An electron and a repulsive charge in a disc with a magnetic field: local-energy bounds

In effective atomic units, H = ½(−i∇ + A)² + 1/r acts in the 2D continuum region r < 2, with ψ = 0 at r = 2. The vector potential A_φ = r describes a uniform field B = 2. States go as e^(imφ). Bound E, the lowest level with m = 0, from both sides. Levels are counted within that sector.

Bounds, including intermediate ones, are rounded outwards (lower ones down, upper ones up). Gaps and shortfalls come from the printed numbers.

Here ½(m/r + A_φ)² = ½r². Since 1/r + ½r² ≥ 1.5, and the lowest level without it is at least 0.7228, E ≥ 2.222.

Put r = 2x and write the radial function as f(x). On 0 < x < 1,
  Hf = [−x f″ − f′ + (4 + 16x³)f]/(8x).
The boundary condition is f(1) = 0. If f > 0 inside, E lies between the extremes of the local energy e = Hf/f (Barta). For e to stay finite, f needs f′(0) = 4f(0) (the cusp) and f″(1) = −f′(1).

For f = a₀ + a₁x + a₂x² + a₃x³ that means 4a₀ − a₁ = 0, a₀ + a₁ + a₂ + a₃ = 0 and a₁ + 4a₂ + 9a₃ = 0, so f = 5 + 20x − 41x² + 16x³ = (1 − x)(5 + 25x − 16x²). Then e = (61 − 16x + 20x² + 100x³ − 64x⁴)/(10 + 50x − 32x²), which is least near x = 0.49 and greatest at x = 0, so 2.46 ≤ E ≤ 6.1.

Degree 4 allows:
  f = (1 − x)(1 + 5x + x² − 3x³) = 1 + 4x − 4x² − 4x³ + 3x⁴,
  f′ = 4 − 8x − 12x² + 12x³,
  f″ = −8 − 24x + 36x²,
  8x·Hf = 32x + 20x² − 48x³ + 76x⁴ − 64x⁵ − 64x⁶ + 48x⁷,
  e = (8 + 13x + x² + 20x³ + 4x⁴ − 12x⁵)/(2 + 10x + 2x² − 6x³).
Expand both polynomials in x^j(1 − x)^(5 − j):
j | numerator | denominator | ratio
0 | 8 | 2 | 4.00
1 | 53 | 20 | 2.65
2 | 133 | 62 | 2.15
3 | 181 | 80 | 2.26
4 | 139 | 44 | 3.16
5 | 34 | 8 | 4.25
The denominators are positive, so f has no other zero and e is a weighted mean of the ratios. Rows 2 and 5, rounded outwards, prove 2.14 ≤ E ≤ 4.25.

Degree 7 does better:
  f = (1 − x)(3 + 15x + 11x² − 21x³ − 22x⁴ + 35x⁵ − 11x⁶) = 3 + 12x − 4x² − 32x³ − x⁴ + 57x⁵ − 46x⁶ + 11x⁷,
  f′ = 12 − 8x − 96x² − 4x³ + 285x⁴ − 276x⁵ + 77x⁶,
  f″ = −8 − 192x − 12x² + 1140x³ − 1380x⁴ + 462x⁵,
  8x·Hf = 64x + 272x² − 64x³ − 1237x⁴ + 1820x⁵ − 1235x⁶ + 28x⁷ + 912x⁸ − 736x⁹ + 176x¹⁰,
  e = (64 + 336x + 272x² − 965x³ + 855x⁴ − 380x⁵ − 352x⁶ + 560x⁷ − 176x⁸)/(24 + 120x + 88x² − 168x³ − 176x⁴ + 280x⁵ − 88x⁶).
Expand both polynomials in x^j(1 − x)^(8 − j):
j | numerator | denominator | ratio
0 | 64 | 24 | 2.667
1 | 848 | 312 | 2.718
2 | 4416 | 1600 | 2.760
3 | 11307 | 4224 | 2.677
4 | 16350 | 6184 | 2.644
5 | 14174 | 5200 | 2.726
6 | 6916 | 2528 | 2.736
7 | 1807 | 680 | 2.657
8 | 214 | 80 | 2.675
Rows 4 and 2, rounded outwards, prove 2.643 ≤ E ≤ 2.760. Subdivision sharpens that to 2.666 ≤ E ≤ 2.715, with e least at x = 0.

The next level in the sector is Δ ≈ 3.69 higher. Polynomials fitted to flatten e about a numerical solution's energy, checked exactly, give:
degree | lower | upper | gap/Δ | seconds
5 | 2.55 | 2.86 | 0.084 | 0.008
7 | 2.691 | 2.705 | 0.0038 | 0.01
9 | 2.69730 | 2.69818 | 2.4e-4 | 0.02
11 | 2.697717 | 2.697766 | 1.3e-5 | 0.02
14 | 2.69774152 | 2.69774174 | 6.0e-8 | 0.02

At E ≈ 2.6977 the eigenfunction's series begins 1 + 4x − 1.40x² − 10.2x³ + 0.329x⁴ + 11.4x⁵, and f/3 begins 1 + 4x − 1.33x² − 10.7x³ − 0.333x⁴ + 19x⁵. The printed f of degree 7 has ⟨r⟩ ≈ 0.9671, against 0.9677 for the eigenfunction (both uncertified). Its bounds are 0.013 Δ apart, while its mean energy is only 1.3e-6 Δ above E (from unrounded values). The comparison bound falls short of the best upper bound by 0.13 Δ (potential's minimum).

The sector's lowest level of H + g/r is concave in g, with slope ⟨1/r⟩. Local-energy bounds put it above 2.8268 at g = 0.1, above 2.5651 at g = −0.1 and below 2.6978 at g = 0. The two chords give 1.290 ≤ ⟨1/r⟩ ≤ 1.327.